Cutting planes from counting electrons and coupling spins: 5 electrons in 6 orbitals of the radical cation of cyanic acid with its C–N bond stretched to 2.65 Å

CHNO⁺, the radical cation of cyanic acid (SMILES OC#N), with its C–N bond stretched from 1.17 to 2.65 Å. It lies in the xy plane. Bond lengths in Å: O–C 1.20. We keep 5 electrons in 6 atom-centred combinations of ROHF/cc-pVDZ orbitals of the doublet, and freeze the other 16. They are 1 = pz(O), 2 = pz(C), 3 = p(N), 4 = pz(N), 5 = px(C), 6 = p′(N).

H = Σ h_pq E_pq + ½ Σ (pq|rs)(E_pq E_rs − δ_qr E_ps), where E_pq = a_p†a_q + b_p†b_q, and a and b annihilate up and down electrons. Our bounds are for this finite model, defined by these rounded integrals, with h_pq = h_qp, (pq|rs) = (qp|rs) = (rs|pq) and all others zero. All energies are in millihartree.
h11 = −2074, h22 = −1634, h33 = −2166, h44 = −2187, h55 = −1624, h66 = −2213, h12 = −156, h24 = −3, h35 = −1, h56 = −2
(11|11) = 831, (11|22) = 378, (11|33) = 136, (11|44) = 136, (11|55) = 418, (11|66) = 140, (22|22) = 643, (22|33) = 192, (22|44) = 193, (22|55) = 550, (22|66) = 203, (33|33) = 682, (33|44) = 624, (33|55) = 188, (33|66) = 636, (44|44) = 707, (44|55) = 188, (44|66) = 647, (55|55) = 591, (55|66) = 198, (66|66) = 734
(12|12) = 6, (15|15) = 7, (25|25) = 29, (26|26) = 1, (34|34) = 35, (36|36) = 36, (46|46) = 36, (56|56) = 1
(11|12) = −10, (11|24) = −3, (11|35) = −6, (22|12) = 1, (22|14) = −1, (22|24) = −5, (22|35) = −5, (33|12) = −3, (33|14) = 2, (33|24) = −2, (33|35) = −2, (44|12) = −3, (44|14) = 3, (44|24) = −2, (44|35) = −2, (55|12) = −3, (55|24) = −4, (55|35) = −6, (66|12) = −4, (66|14) = 2, (66|24) = −2, (66|35) = −2
(15|25) = −2

How far can a lower bound on the energy E of the lowest doublet be raised by linear inequalities that can be derived by hand, with no new matrix conditions? The variational 2-RDM (two-electron reduced density matrix) lower bound, or bootstrap, is a semidefinite program. Its unknowns are the one- and two-body moments (expectation values), and it minimizes ⟨H⟩ under conditions that the true state meets. The moments that it finds, the minimizer, need not be those of any state. They can be taken real, and averaged over spin rotations and the changes of orbitals' signs that leave H unchanged. For an open shell, averaging over rotations makes the program smaller but the bound weaker. We start with the sum rules ⟨N⟩ = 5, ⟨E_pq N⟩ = 5⟨E_pq⟩ and ⟨S²⟩ = ¾, and with ⟨O†O⟩ ≥ 0 for every O that removes two electrons (the P condition), adds two (Q) or moves one (G). At each step we try several further conditions, and keep the cheapest that gains at least three quarters as much as the best.

For orbital 1, say, n1 = E11, m1 = 2 − n1, q1 = n1 − 1, S1 is its spin, and z1, s1 and d1 project on zero, single and double occupation. A configuration lists the number of electrons in each orbital. The upper bound comes from a truncated configuration-interaction (CI) trial state, here CI with a fixed number of electrons in each group of orbitals (2 in {1,2}, 2 in {3,6}, 1 in {4}, 0 in {5}), at −7346.279. Its main configurations, with their weights rounded down, are 202100 39.0%, 112100 24.2%, 200102 22.2%, 110102 13.2%, 022100 0.81%, 020102 0.43%. We build several such states with the help of full CI, which is affordable here, and pick one with a small error. Full CI also guides the search, by showing how much is left to gain. Numbers are computed in floating point unless they are called proved. Proved bounds are rounded outwards. Unproved energies and gains can be off by 1 in their last digit, as we round them so that they add up. Working uses the printed numbers, an expectation value given without working uses the unrounded moments, and a 0 may be a small number rounded.

Step 1. P, Q and G give −7369.365, which leaves a gap of 23.086. We show a few of the moments, rounded, in units of 10⁻³. We mostly pick ones that differ a lot from the trial state's, or that a test below depends on.
moment | meaning | trial state | minimizer
s3 | p(N) singly occupied | 0 | 395
s6 | p′(N) singly occupied | 0 | 496
m1n5 | holes in pz(O) times electrons in px(C) | 0 | 110
q2n5 | excess electrons in pz(C) times electrons in px(C) | 0 | −100
S3·S5 | spin correlation of p(N) and px(C) | 0 | −89
S4·S5 | spin correlation of pz(N) and px(C) | 0 | −95
E43² | a pair from p(N) to pz(N) | 0 | −304
Against the trial state, the minimizer changes the terms of H that move no electrons by −51.28. Among the others, it saves most on moving a pair from p(N) to pz(N) (−10.65).

To find the numbered tests, we scan thousands of simple inequalities at the minimizer, and pick a few that it breaks, favouring short ones with a large estimated gain.

(1) An odd number of electrons in pz(O) and pz(C) leaves a net spin. With Y = m1 − q2 − 2 n5 and T = S1 + S2, Y + 2Tz is odd, so its square is at least 1, and averaging over rotations gives 3Y² + 4T² ≥ 3.
⟨Y²⟩ = ⟨1 + m1 + 4 n5 + 2 z1 − s2 + 8 d5 − 2 m1q2 − 4 m1n5 + 4 q2n5⟩ = 1000 + 439 + 4(130) + 2(7) − 456 + 8(0) − 2(4) − 4(110) + 4(−100) = 669
⟨T²⟩ = ⟨¾ s1 + ¾ s2 + 2 S1·S2⟩ = ¾(426) + ¾(456) + 2(−285) = 91.5
⟨3Y² + 4T² − 3⟩ = 3(669) + 4(91.5) − 3000 = −627, which is impossible. The trial state gives 0.

(2) X = −q3 − q4 − q6, or 3 less the electrons in p(N), pz(N) and p′(N), takes integer values, so X² ≥ X.
⟨X⟩ = ⟨−q3 − q4 − q6⟩ = −185 − (−74) − (−287) = 176
⟨X²⟩ = ⟨3 − s3 − s4 − s6 + 2 q3q4 + 2 q3q6 + 2 q4q6⟩ = 3000 − 395 − 788 − 496 + 2(−168) + 2(−431) + 2(−36) = 51
⟨½X(X − 1)⟩ = ½(51) − ½(176) = −62.5, which is impossible. The trial state gives 0.

(3) The spin of px(C) can't pair fully with p(N), pz(N) and p′(N) at once. They have spin j ≤ 3/2, and its product with a spin ½ is at least −(j + 1)/2. So S5·(S3 + S4 + S6) ≥ −(5/4) s5.
⟨(5/4) s5 + S3·S5 + S4·S5 + S5·S6⟩ = (5/4)(129) + (−89) + (−95) + (−68) ≈ −91, which is impossible. The trial state gives 0.

A condition's cost is its number of Lagrange multipliers: one for an equation or inequality, and r(r + 1)/2 for each spin block with r rows, which makes 2034 for P, Q and G. Its gain is the rise in the bound when we add it and solve again.
condition | cost | gain
(1) alone | 1 | 5.887
(2) alone | 1 | 14.922
(3) alone | 1 | 5.038
(2) for every choice of orbitals | 20 | 14.922
(1) for every choice of orbitals | 60 | 5.887
We keep (2) alone, and the gap falls to 8.164.

Step 2. The unit is now 10⁻⁴.
moment | meaning | trial state | minimizer
q6 | excess electrons in p′(N) | −2810 | −1474
s3 | p(N) singly occupied | 0 | 4798
s6 | p′(N) singly occupied | 0 | 5369
S1·S6 | spin correlation of pz(O) and p′(N) | 0 | −473
E53 | an electron from p(N) to px(C) | 0 | 794

(4) Let T = S1 + S2, the spin of pz(O) and pz(C), and R = S − T. They must couple to spin ½, so T·S = ½(S² + T² − R²) is 0 if T² = 0, and otherwise has these ranges: T² = ¾, −¼ to ¾; T² = 2, −½ to 1. So T² + 3 T·S ≥ 0.
⟨T²⟩ = ⟨¾ s1 + ¾ s2 + 2 S1·S2⟩ = ¾(4015) + ¾(4028) + 2(−2824) ≈ 384
⟨T·R⟩ = ⟨S1·S3 + S1·S4 + S1·S5 + S1·S6 + S2·S3 + S2·S4 + S2·S5 + S2·S6⟩ = −287 + (−274) + 0 + (−473) + (−378) + (−409) + 1 + (−201) = −2021
With T·S = T² + T·R, ⟨T² + 3 T·S⟩ = ⟨4 T² + 3 T·R⟩ = 4(384) + 3(−2021) = −4527, which is impossible. The trial state gives 0.

(5) An odd number of electrons in pz(O), pz(C) and p′(N) leaves a net spin. With Y = m1 − q2 + q6 − 1 and T = S1 + S2 + S6, Y + 2Tz is odd, so 3Y² + 4T² ≥ 3.
⟨Y²⟩ = ⟨3 − m1 + 2 q2 − 2 q6 + 2 z1 − s2 − s6 − 2 m1q2 + 2 m1q6 − 2 q2q6⟩ = 30000 − 4218 + 2(−5762) − 2(−1474) + 2(102) − 4028 − 5369 − 2(202) + 2(−617) − 2(874) = 4627
⟨T²⟩ = ⟨¾ s1 + ¾ s2 + ¾ s6 + 2 S1·S2 + 2 S1·S6 + 2 S2·S6⟩ = ¾(4015) + ¾(4028) + ¾(5369) + 2(−2824) + 2(−473) + 2(−201) = 3063
⟨3Y² + 4T² − 3⟩ = 3(4627) + 4(3063) − 30000 = −3867, which is impossible. The trial state gives 0.

condition | cost | gain
(4) alone | 1 | 5.094
(5) alone | 1 | 1.364
(1) alone | 1 | 0.000
(4) for every choice of orbitals | 15 | 5.280
(5) for every choice of orbitals | 60 | 4.580
(1) for every choice of orbitals | 60 | 0.002
The last addition has cut the gain of (1) from 5.887 to 0.000. We keep (4) alone, and the gap falls to 3.070.

Step 3.
moment | meaning | trial state | minimizer
S3·S4 | spin correlation of p(N) and pz(N) | 0 | −2500
S3·S5 | spin correlation of p(N) and px(C) | 0 | −47
S3·S6 | spin correlation of p(N) and p′(N) | 0 | −506
S4·S6 | spin correlation of pz(N) and p′(N) | 0 | 1741
E43² | a pair from p(N) to pz(N) | 0 | −956

(6) The spin of p(N) can't pair fully with pz(N) and px(C) at once. They have spin j ≤ 1. So S3·(S4 + S5) ≥ −s3.
⟨s3 + S3·S4 + S3·S5⟩ = 1254 + (−2500) + (−47) = −1293, which is impossible. The trial state gives 0.

(7) While p(N) holds one electron, the other orbitals have spin 0 or 1, to make ½ in all. Then S3·S = ½(S² + S3² − (S − S3)²) is ¾ or −¼. So S3·S ≥ −¼ s3.
⟨S3·S⟩ = ⟨¾ s3 + S1·S3 + S2·S3 + S3·S4 + S3·S5 + S3·S6⟩ = ¾(1254) + (−1) + 18 + (−2500) + (−47) + (−506) = −2095.5
⟨¼ s3 + S3·S⟩ = ¼(1254) + (−2095.5) = −1782, which is impossible. The trial state gives 0.

(8) The spin of pz(N) can couple to p(N) only while that holds one electron, and S3·S4 is −¾ in a singlet and ¼ in a triplet. So S3·S4 ≥ −¾ s3.
⟨¾ s3 + S3·S4⟩ = ¾(1254) + (−2500) = −1559.5, which is impossible. The trial state gives 0.

condition | cost | gain
(6) alone | 1 | 0.220
(7) alone | 1 | 0.181
(8) alone | 1 | 0.304
(5) alone | 1 | 0.111
(6), (7) and (8) | 3 | 0.307
(7) for every choice of orbitals | 6 | 0.192
(8) for every choice of orbitals | 30 | 0.304
(6) for every choice of orbitals | 60 | 0.256
(5) for every choice of orbitals | 60 | 0.148
We keep (8) alone, and the gap falls to 2.766.

Step 4. The unit is now 10⁻⁵.
moment | meaning | trial state | minimizer
s6 | p′(N) singly occupied | 0 | 12060
m1q6 | holes in pz(O) times excess electrons in p′(N) | −11688 | −12809
S3·S5 | spin correlation of p(N) and px(C) | 0 | −557
E53 | an electron from p(N) to px(C) | 0 | 9744
E43² | a pair from p(N) to pz(N) | 0 | −6294
Against the trial state, the minimizer changes the terms of H that move no electrons by −1.05. Among the others, it saves most on moving an electron from p(N) to px(C) (−3.23), then a pair from p(N) to pz(N) (−2.20), then an electron from pz(C) to pz(N) (−1.34).

(9) W = 2 S3·S5 + S4·S5 vanishes unless px(C) has an unpaired electron. If only orbital 3 has one too, W ≥ −3/2, and if only 4 has, W ≥ −¾. If both have, W is ¾ in the quartet and −¾ ± ½√3 in the doublets. So, rounding down, W ≥ −(13/8) s5.
⟨(13/8) s5 + 2 S3·S5 + S4·S5⟩ = (13/8)(784) + 2(−557) + (−257) = −97, which is impossible. The trial state gives 0.

(10) An odd number of electrons in pz(O), pz(C) and p′(N) leaves a net spin. With Y = m1 − q2 + q6 − 1 and T = S1 + S2 − S6, Y + 2Tz is odd, so 3Y² + 4T² ≥ 3.
⟨Y²⟩ = ⟨3 − m1 + 2 q2 − 2 q6 + 2 z1 − s2 − s6 − 2 m1q2 + 2 m1q6 − 2 q2q6⟩ = 300000 − 39936 + 2(−59746) − 2(−27697) + 2(1248) − 37674 − 12060 − 2(2478) + 2(−12809) − 2(17435) = 83284
⟨T²⟩ = ⟨¾ s1 + ¾ s2 + ¾ s6 + 2 S1·S2 − 2 S1·S6 − 2 S2·S6⟩ = ¾(37440) + ¾(37674) + ¾(12060) + 2(−28038) − 2(−4) − 2(231) = 8850.5
⟨3Y² + 4T² − 3⟩ = 3(83284) + 4(8850.5) − 300000 = −14746, which is impossible. The trial state gives 0.

(11) An orbital that is empty or doubly occupied acts as a spin ½ (Anderson's pseudospin), which adding a pair flips. W = ¼[(n3 − 1)(n4 − 1) − (E34² + E43²)] is a product of the pseudospins of p(N) and pz(N). It is ¼ or −¾ if neither is singly occupied, and otherwise 0. So W ≤ ¼(1 − s4).
⟨¼(1 − s4) − W⟩ = ⟨¼ − ¼ s4 − ¼ q3q4 + ½ E43²⟩ = 25000 − ¼(96065) − ¼(−3266) + ½(−6294) ≈ −1347, which is impossible. The trial state gives 0.

condition | cost | gain
(9) alone | 1 | 0.009
(10) alone | 1 | 0.100
(11) alone | 1 | 0.010
(6) alone | 1 | 0.000
(9), (10) and (11) | 3 | 0.120
(11) for every choice of orbitals | 30 | 0.010
(10) for every choice of orbitals | 60 | 0.100
(6) for every choice of orbitals | 60 | 0.006
(9) for every choice of orbitals | 120 | 0.027
We keep (10) alone, and the gap falls to 2.666.

Step 5. The unit is now 10⁻⁴.
moment | meaning | trial state | minimizer
s3 | p(N) singly occupied | 0 | 1079
s6 | p′(N) singly occupied | 0 | 3344
q3q4 | excess electrons in p(N) times excess electrons in pz(N) | 0 | −1361
S3·S6 | spin correlation of p(N) and p′(N) | 0 | −1114
E43² | a pair from p(N) to pz(N) | 0 | −1542

(12) The spin of p′(N) can couple to p(N) only while that holds one electron. So S3·S6 ≥ −¾ s3.
⟨¾ s3 + S3·S6⟩ = ¾(1079) + (−1114) ≈ −305, which is impossible. The trial state gives 0.

(13) An odd number of electrons in p(N) and px(C) leaves a net spin. With Y = q3 + 2 q4 + n5 + 2 q6 and T = S3 + S5, Y + 2Tz is odd, so 3Y² + 4T² ≥ 3.
⟨Y²⟩ = ⟨9 + n5 − s3 − 4 s4 + 2 d5 − 4 s6 + 4 q3q4 + 2 q3n5 + 4 q3q6 + 4 q4n5 + 8 q4q6 + 4 n5q6⟩ = 90000 + 81 − 1079 − 4(9259) + 2(2) − 4(3344) + 4(−1361) + 2(−14) + 4(−7370) + 4(−10) + 8(628) + 4(−53) = 8414
⟨T²⟩ = ⟨¾ s3 + ¾ s5 + 2 S3·S5⟩ = ¾(1079) + ¾(77) + 2(−49) = 769
⟨3Y² + 4T² − 3⟩ = 3(8414) + 4(769) − 30000 = −1682, which is impossible. The trial state gives 0.

condition | cost | gain
(12) alone | 1 | 0.003
(13) alone | 1 | 0.067
(12) and (13) | 2 | 0.067
(12) for every choice of orbitals | 30 | 0.003
(11) for every choice of orbitals | 30 | 0.019
(9) for every choice of orbitals | 120 | 0.036
We keep (13) alone, and the gap falls to 2.599.

Erdahl's T1 condition is ⟨O†O + OO†⟩ ≥ 0 for any sum O of products of three annihilators. The three-body terms cancel. T2 is like T1, but for products of a creator followed by two annihilators. T2′ extends T2 by letting each of its two squares add its own single annihilators, on any of the same orbitals, to O.
These five additions cost 5, and close 89% of the gap. Leaving out each addition in turn would lose 8.988, 5.565, 0.302, 0.003 and 0.067. For comparison, P, Q and G would leave 11.635 with all of T1 at a cost of 2695, or 5.002 with all of T2′ at a cost of 30201. On top of all of T2′, our inequalities would still gain 2.831, so it doesn't imply them all.

For the member of the multiplet with Sz = S, which S₊ annihilates, instead of the average over rotations, P, Q and G alone would cost 5772 and leave an energy gap of 4.161.

For the conditions that we kept, the Lagrange multipliers write H as a constant plus terms with nonnegative expectation values (a sum-of-squares certificate, too long to print). Rounding them and the trial state, checking in exact arithmetic and rounding the result outwards proves −7348.879 ≤ E ≤ −7346.279.
Evaluating the certificate in the trial state shows where the remaining gap is, rounded so as to add up: 0.942 in P, 0.183 in Q and 1.474 in G. The other conditions have under 0.001 each. Full CI gives −7348.388, so 2.109 of the gap is the trial state's own error.